An acceptor in a spherical valence band in an exchange field

The Luttinger parameters are γ₁ = 1 and γ₂ = γ₃ = 0.3. With spin-3/2 matrices J, in effective atomic units, H = 0.875p² − 0.3(p·J)² − 0.2J_z − 1/r. Enclose E, the lowest level with F_z = L_z + J_z = 3/2 and odd parity, in the 3D continuum.

Bounds are rounded outwards (lower ones down, upper ones up). Gaps and percentages come from the printed numbers.

The bands' inverse masses are 0.4 and 1.6. At p = 0 the states J_z = 3/2, 1/2, −1/2, −3/2 have energies −0.3, −0.1, 0.1 and 0.3, so the lowest edge is E₀ = −0.3. The kinetic energy is ½p·Gp for a 12×12 matrix G, whose symmetric choice has eigenvalues −0.2 (×4), 1.3 (×6) and 2.5 (×2). The momenta commute, so 0.6iε_abc J_c can be added to G_ab for free, which makes them 0.4 (×10) and 4 (×2).

The kinetic energy is at least 0.2p², and the sector's lowest Coulomb level has n = 2, so E ≥ −1/(2·0.4·2²) − 0.3 ≥ −0.6125. From above, the trial function r e^(−λr) with nℓ, m, spin = 2p, 0, 3/2 has ⟨H⟩ = 0.38λ² − 0.5λ − 0.3, and λ = 0.66 gives E ≤ −0.4644.

To prove E ≥ ε, show that H − ε has no negative eigenvalue. For a share t of the kinetic energy, write H − ε = [t(p² + λ²)/2 − 1/r] + W. The bracket is diagonal in the Sturmians, which are Coulomb functions with the common exponent λ and ⟨1/r⟩ = 1. Its entries are tλn − 1, with n = radial nodes + ℓ + 1, so only the first few are negative. W is a sum of squares ‖Xψ‖². Projecting each Xψ on a few Sturmians can only lower it, and leaves a finite matrix (Bazley–Fox).

Now every square is projected on n ≤ N + 1 and ℓ ≤ max ℓ + 1. The upper bound is Rayleigh–Ritz's on n ≤ N, with its own λ, and both are checked in interval arithmetic.
N | max ℓ | functions | λ | t | lower | upper | gap/binding | seconds, given λ
2 | 1 | 2 | 1.1 | 0.398 | −0.557 | −0.490 | 0.28 | 0.1
3 | 2 | 4 | 1.1 | 0.398 | −0.5432 | −0.496 | 0.20 | 0.1
4 | 3 | 10 | 1.1 | 0.398 | −0.54114 | −0.5361 | 0.021 | 0.1
6 | 5 | 26 | 1.1 | 0.397 | −0.54055 | −0.54011 | 0.0018 | 0.2
8 | 6 | 46 | 1.1 | 0.397 | −0.540459 | −0.540386 | 3.0e-4 | 0.2
11 | 7 | 92 | 1.1 | 0.397 | −0.5404308 | −0.5404143 | 6.9e-5 | 0.2
15 | 8 | 148 | 1.1 | 0.397 | −0.5404237 | −0.54042061 | 1.3e-5 | 0.3
21 | 9 | 280 | 1.1 | 0.397 | −0.54042167 | −0.54042106 | 2.5e-6 | 0.6
29 | 11 | 496 | 1.1 | 0.397 | −0.54042124 | −0.54042110 | 5.8e-7 | 2
The binding energy obeys 0.24042110 ≤ E₀ − E ≤ 0.24042124, and relative gaps use its lower end. The earlier lower bound falls short of the best upper one by 30% (heaviest mass).

At N = 15 and ε = −0.5404237, W = ½p·(G − 0.397)p + diag(0.0002387, 0.2002387, 0.4002387, 0.6002387).

Keeping only the lowest angular momenta, at N = 15 and the same λ, with t searched afresh:
max ℓ | its weight in ψ at N = 29 (uncertified) | lower | upper
1 | 0.9392 | −0.556 | −0.496
3 | 0.0605 | −0.540505 | −0.54018
5 | 2.9e-4 | −0.5404238 | −0.5404201

The best Ritz function's moments (uncertified), with the first trial's in brackets, are ⟨1/r⟩ ≈ 0.530 (0.330), ⟨r⟩ ≈ 2.42 (3.79), ⟨p²⟩ ≈ 1.22 (0.436), ⟨J_z⟩ ≈ 1.38 (1.50) and ⟨J_z²⟩ ≈ 2.03 (2.25).

Other levels, bounded the same way:
sector | level | lower | upper | level − E ≥ | ≤
F_z = 3/2, even | 1 | −1.02006 | −1.01999 | −0.47964 | −0.47956
F_z = 1/2, even | 1 | −0.84712 | −0.84697 | −0.30670 | −0.30654
F_z = 1/2, odd | 1 | −0.47203 | −0.47202 | 0.06839 | 0.06841

The sector's lowest level of H + gJ_z is concave in g, and its slope is the mean ⟨J_z⟩. So the chords between lower bounds at ±g and E ≤ −0.54042110 enclose that mean.
g | lower at g | lower at −g | mean ≥ | ≤
0.06 | −0.45912900 | −0.62392395 | 1.354 | 1.392
0.006 | −0.53217520 | −0.54868886 | 1.3743 | 1.3780
0.0006 | −0.53959565 | −0.54124707 | 1.37575 | 1.37662